Ground state of 22 particles with the inverse-cube repulsion 1/r³ in a 2D harmonic trap

22 identical classical particles move in 2 dimensions, each with the energy U = ρ²/2 at distance ρ from the centre. Each of the 231 pairs adds v = 1/r³, with r the straight-line distance. Enclose the lowest energy E₀ over all configurations.

Bounds are rounded outwards (lower ones down, upper ones up). Gaps come from the printed bounds.

The tangent in r² at r = 2.32 gives v ≥ 0.2002 − 0.022318r² (rounded outwards). As Σ_pairs r² ≤ 22 Σρ², each particle is left with U − 0.490996ρ² ≥ 0, and E₀ ≥ 46.2. A regular 22-gon at ρ = 2.76 has the distances 0.786, 1.555, 2.293, 2.984, 3.615, 4.172, 4.644, 5.021, 5.296, 5.464, 5.52. Unrounded, they give v = 2.06, 0.266, 0.0829, 0.0376, 0.0212, 0.0138, 0.00999, 0.00790, 0.00673, 0.00613, 0.00595, with U = 3.8088, so E₀ ≤ 139.2.

The best of 600 numerical descents (2 mirror lines), with its particles grouped by ρ, and with distances and energies from the unrounded positions:
particles | ρ | azimuths φ (°) | nearest r | ΣU | Σv within
2 | 0.522 | 75 255 | 1.044 | 0.273 | 0.878
2 | 1.166 | 165 345 | 1.125 | 1.360 | 0.079
6 | 1.54 to 1.65 | 32 75 119 212 255 299 | 1.125 | 7.477 | 3.040
12 | 2.43 to 2.74 | 0 29 58 92 122 151 180 209 238 272 302 331 | 1.2 to 1.24 | 41.224 | 6.005
Pairs between rows add 1.917 (1 with 2), 4.346 (1 with 3), 1.454 (1 with 4), 3.552 (2 with 3), 2.654 (2 with 4), 9.631 (3 with 4). The total, verified and rounded up, gives E₀ ≤ 83.89.

Let K(x, x′) = Σ_m K_m(ρ, ρ′) cos m(φ − φ′). If each K_m is a positive semidefinite form in a few functions of ρ, then Σ_ij K, with i = j included, is a sum of squares. Subtracting it and sharing the one-body terms among the pairs gives E₀ ≥ 231 min [v − 2K(x, x′) + W(x) + W(x′)] with W = [U − K(x, x)]/21. With functions adapted to the trial configuration above, a semidefinite program picks K at sampled positions, and the minimum is then bounded rigorously on small cells, and far out by the growth of U. Its dual, the relaxed optimum, is a pair distribution that no configuration need have. The table gives its (uncertified) particle count and mean ρ in zones cut midway between the rows above. Gaps are relative to 22a|v′(a)| = 38.2, with a = 1.20 the median nearest distance.
functions for m = 0, 1, … | relaxed optimum | lower bound | gap | seconds
3 2 1 1 1 | 0.17 at 0.36, 6.41 at 1.24, 11.04 at 1.51, 4.38 at 2.72 | 61.1 | 60% | 7.2
4 3 2 2 2 1 1 | 2.06 at 0.7, 5.22 at 1.04, 1.62 at 1.79, 13.1 at 2.33 | 73.90 | 26% | 8.2
6 4 4 3 3 2 2 2 1 1 1 | 2.05 at 0.49, 2.83 at 1.21, 5.62 at 1.6, 11.5 at 2.55 | 81.43 | 6.4% | 11
8 6 6 5 5 4 4 3 3 3 2 2 1 1 1 1 | 2.99 at 0.66, 0.53 at 1.27, 6.96 at 1.59, 11.52 at 2.63 | 83.43 | 1.2% | 16
10 9 8 7 7 7 6 6 5 5 4 4 4 3 3 2 2 2 1 1 1 1 | 2.33 at 0.58, 1.49 at 1.17, 6.41 at 1.59, 11.77 at 2.62 | 83.61 | 0.73% | 41

A harmonic costs nothing on a thin ring where its own sum vanishes. On the trial's largest row, the unrounded angles give Σ_ij cos m(φ − φ′) = 0, 0.14, 0, 0.14, 0, 0.04, 0, 0.64, 0, 2.76, 0, 131.49, 0, 8.34 for m = 1 to 14. Of the best kernel's gap of 0.28 (with shares from unrounded values), 14% is the trial's Σ_ij K, led by m = 4 (3%) and m = 6 (3%). Passing from sampled positions to whole cells loses 48%, and the rest is pairs above the minimum.

The number n of particles with ρ < 2.0625 is 10 in the trial and 10.23 in the best kernel's relaxed optimum. Once n is fixed, pairs with two, one or no particles there can have separate minima. For n = 10 a new kernel gives 45 × 0.3614 + 120 × 0.36212 + 66 × 0.36295 ≥ 83.67. One more kernel is made for n = 0 to 9 together and one for n = 11 to 22 together (104 s in all), and each n takes the best bound from any kernel, the earlier ones included:
n | E, at least
0 to 7 | 83.91
8 | 83.82
9 | 83.73
10 to 11 | 83.67
12 | 83.70
13 | 83.73
14 | 83.76
15 | 83.79
16 | 83.81
17 | 83.84
18 | 83.87
19 to 22 | 83.90
Bounds above 83.89 rule out all but n = 8 to 18 for a ground state. In all, 83.67 ≤ E₀ ≤ 83.89, a gap of 0.58% against the tangent's 99%.